A sum of squares for two coupled anharmonic coordinates

(a) A particle in two dimensions has H = −∇² + V with V = x⁴/2 + 2y⁴ + xy (ħ²/2m = 1). E₀ is its lowest energy. Enclose E₀ between a sum of squares and a Gaussian.
(b) As in (a), with V = x⁴ + 2y⁴ + xy.
(c) As in (a), with V = 2x⁴ + 2y⁴ + xy.

Bounds are rounded outwards (lower ones down, upper ones up). Gaps and percentages come from the rounded numbers as printed.

(a) For any real vector field W, H = ΣAᵢ†Aᵢ + U with Aᵢ = ∂ᵢ + Wᵢ and U = V + div W − |W|². So E₀ ≥ min U.

W = (2x/3, 2y/3) has div W = 4/3 and |W|² = 4x²/9 + 4y²/9, so
  U = x⁴/2 + 2y⁴ − 4x²/9 + xy − 4y²/9 + 4/3
    = (1/2)(x² − y² − 4/9)² + (3/2)(y² − 8/27)² + (xy + 1/2)² + 829/972
and E₀ ≥ 829/972 > 0.852.

W = (3x/4 + y/4, x/4 + 5y/4) has div W = 2 and |W|² = 5x²/8 + xy + 13y²/8, so
  U = x⁴/2 + 2y⁴ − 5x²/8 − 13y²/8 + 2
    = (1/2)(x² − 5/8)² + 2(y² − 13/32)² + 755/512
and E₀ ≥ 755/512 > 1.474.

Upper bound. Let ψ² be Gaussian with covariance C = [[α, κ], [κ, β]] and mean 0, so that its kinetic energy is tr C⁻¹/4. Here ⟨V⟩ = 3α²/2 + 6β² + κ. With α = 1/2, β = 1/4 and κ = −1/20, E₀ ≤ (25/49 + 50/49) + (3/8 + 3/8 − 1/20) = 1093/490 < 2.231.

So 1.474 ≤ E₀ ≤ 2.231, a gap of 33% of the zero-point energy (2.28). Numerically (uncertified) E₀ ≈ 2.1541. On the same scale the lower bounds 0.852 and 1.474 miss it by 57% and 30%, and the upper by 3.4%.

(b) W = (x, y) has div W = 2 and |W|² = x² + y², so
  U = x⁴ + 2y⁴ − x² + xy − y² + 2
    = (x² − y²/2 − 1/2)² + (7/4)(y² − 3/7)² + (xy + 1/2)² + 33/28
and E₀ ≥ 33/28 > 1.17.

W = (x + y/5, x/5 + 6y/5) has div W = 11/5 and |W|² = 26x²/25 + 22xy/25 + 37y²/25, so
  U = x⁴ + 2y⁴ − 26x²/25 + 3xy/25 − 37y²/25 + 11/5
    = (x² − y²/4 − 13/25)² + (31/16)(y² − 348/775)² + (1/2)(xy + 3/25)² + 11871/7750
and E₀ ≥ 11871/7750 > 1.53.

Upper bound. Here ⟨V⟩ = 3α² + 6β² + κ. With α = 2/5, β = 3/10 and κ = −1/25, E₀ ≤ (375/592 + 125/148) + (12/25 + 27/50 − 1/25) = 36379/14800 < 2.46.

So 1.53 ≤ E₀ ≤ 2.46, a gap of 38% of the zero-point energy (2.47). Numerically (uncertified) E₀ ≈ 2.379. On the same scale the lower bounds 1.17 and 1.53 miss it by 49% and 34%, and the upper by 3.3%.

(c) W = (x, y) has div W = 2 and |W|² = x² + y², so
  U = 2x⁴ + 2y⁴ − x² + xy − y² + 2
    = 2(x² − 3/8)² + 2(y² − 3/8)² + (1/2)(x + y)² + 23/16
and E₀ ≥ 23/16 > 1.43.

W = (4x/3 + y/6, x/6 + 4y/3) has div W = 8/3 and |W|² = 65x²/36 + 8xy/9 + 65y²/36, so
  U = 2x⁴ + 2y⁴ − 65x²/36 + xy/9 − 65y²/36 + 8/3
    = 2(x² − y²/8 − 65/144)² + (63/32)(y² − 65/126)² + (1/2)(xy + 1/9)² + 7843/4536
and E₀ ≥ 7843/4536 > 1.72.

Upper bound. Here ⟨V⟩ = 6α² + 6β² + κ. With α = 1/4, β = 1/4 and κ = 0, E₀ ≤ (1 + 1) + (3/8 + 3/8) = 11/4 = 2.75.

So 1.72 ≤ E₀ ≤ 2.75, a gap of 38% of the zero-point energy (2.72). Numerically (uncertified) E₀ ≈ 2.660. On the same scale the lower bounds 1.43 and 1.72 miss it by 45% and 35%, and the upper by 3.3%.